An off-centre donor in a parabolic well

The confinement has ω_z = 2. In effective atomic units and without spin, H = ½p² + 2(z − 1)² − 1/r. Enclose E, the lowest level with L_z = m = 1, in the 3D continuum.

Bounds, including intermediate ones, are rounded outwards (lower ones down, upper ones up). Gaps and percentages come from the printed numbers.

Expanded, H = H₀ − 1/r with H₀ = ½p² + 2z² − 4z + 2. Its spectrum in the sector starts at E₀ = 0.5·2 = 1.

Dropping the harmonic terms leaves the Coulomb level n = 2, so E ≥ −1/8. Giving 0.215p² to the attraction puts its level n = 2 at −0.125/0.43. Then H₀ − 0.215p² starts at 1·√0.57 ≥ 0.7549. Together, E ≥ 0.4642. From above, the trial function r e^(−λr) with nℓ = 2p has ⟨H⟩ = 0.5λ² − 0.5λ + 2 + 3/λ², and λ = 1.7 gives E ≤ 3.6331.

To prove E ≥ ε, show that H − ε has no negative eigenvalue. For a share t of the kinetic energy, write H − ε = [t(p² + λ²)/2 − 1/r] + W. The bracket is diagonal in the Sturmians, which are Coulomb functions with the common exponent λ and ⟨1/r⟩ = 1. Its entries are tλn − 1, with n = radial nodes + ℓ + 1, so only the first few are negative. If W ≥ 0, then W ≥ WP(PWP)⁻¹PW for any projector P (Aronszajn), and with P on a few Sturmians that leaves a finite matrix. For one function φ, with w = ⟨s, Wφ⟩ on each Sturmian s, the determinant changes sign, so that one negative eigenvalue is lifted, if ⟨φ, Wφ⟩ + Σw²/(tλn − 1) < 0. Sturmians left out of a table have w = 0.

Take t = 0.38, λ = 1.2 and ε = 0.51. Then H₀ − 0.19p² starts at 1·√0.62 ≥ 0.78740. That is at least ε + tλ²/2 = 0.7836, so W ≥ 0. For the single Sturmian φ with nℓ = 2p,
  Wφ = [1.488/r + 0.77 + 2z² − 4z]φ.
The table has each operator's element between s and φ at λ = 1. By scaling, w is their sum with the weights 0.77/1.2 ≈ 0.64167, 2/1.2³ ≈ 1.1574 and −4/1.2² ≈ −2.7778, plus 1.488 for s = φ.
s (nℓ) | overlap | z² | z | w | tλn − 1 | w²/(tλn − 1)
2p | 2 | 3 | 0 | 6.244 | −0.088 | −443.0
3p | −1 | −9/2 | 0 | −5.850 | 0.368 | 93.00
3d | 0 | 0 | 3 | −8.333 | 0.368 | 188.7
4p | 0 | 9√10/10 | 0 | 3.294 | 0.824 | 13.17
4d | 0 | 0 | −√6/2 | 3.402 | 0.824 | 14.05
4f | 0 | 8√15/5 | 0 | 7.172 | 0.824 | 62.42
5p | 0 | −3√5/10 | 0 | −0.7764 | 1.28 | 0.4709
5f | 0 | −2√30/5 | 0 | −2.536 | 1.28 | 5.024
The last column and ⟨φ, Wφ⟩ = 6.244 add up to −60 < 0. That lifts the bracket's only negative entry, so E ≥ 0.51.

Now P takes all Sturmians with n ≤ N. The upper bound is Rayleigh–Ritz's in the same shells, with its own λ, and both are checked in interval arithmetic.
N | functions | λ | t | lower | upper | gap/binding | seconds, given λ
2 | 1 | 1.2 | 0.38 | 0.51 | 3.7 | 18 | 0.01
3 | 3 | 2.1 | 0.15 | 0.59 | 1.55 | 5.5 | 0.01
4 | 6 | 1.6 | 0.2 | 0.63 | 1.37 | 4.3 | 0.01
6 | 15 | 2 | 0.13 | 0.67 | 1.06 | 2.3 | 0.01
8 | 28 | 2 | 0.11 | 0.70 | 0.95 | 1.4 | 0.01
11 | 55 | 2.5 | 0.068 | 0.752 | 0.883 | 0.76 | 0.01
15 | 105 | 3 | 0.043 | 0.777 | 0.847 | 0.40 | 0.03
21 | 210 | 3 | 0.038 | 0.806 | 0.8316 | 0.15 | 0.07
29 | 406 | 4 | 0.021 | 0.8214 | 0.8275 | 0.035 | 0.3
37 | 666 | 4 | 0.02 | 0.8255 | 0.8268 | 0.0075 | 0.8
The binding energy obeys 0.1732 ≤ E₀ − E ≤ 0.1745, and relative gaps use its lower end. The earlier lower bounds fall short of the best upper one by 550% (free atom), 209% (shared kinetic energy) and 183% (one-function projection).

Keeping only the lowest angular momenta, at N = 21 and the same λ, with t searched afresh:
max ℓ | its weight in ψ at N = 37 (uncertified) | lower | upper
1 | 0.4414 | 0.39 | 3.5
2 | 0.1784 | 0.54 | 1.43
3 | 0.0851 | 0.61 | 1.31
4 | 0.1271 | 0.64 | 1.12
5 | 0.0215 | 0.68 | 1.04

The best Ritz function's moments (uncertified), with the first trial's in brackets, are ⟨1/r⟩ ≈ 0.303 (0.850), ⟨x² + y²⟩ ≈ 17.6 (2.08), ⟨z²⟩ ≈ 1.23 (0.519) and ⟨z⟩ ≈ 0.989 (0).

Other levels, bounded the same way:
sector | level | lower | upper | level − E ≥ | ≤
m = 0 | 1 | 0.50780 | 0.50782 | −0.31900 | −0.31768

Varying the offset, which leaves E₀ the same:
offset | binding at least | at most
0.1 | 0.2031 | 0.2058
0.6 | 0.1897 | 0.1933
1 | 0.1732 | 0.1745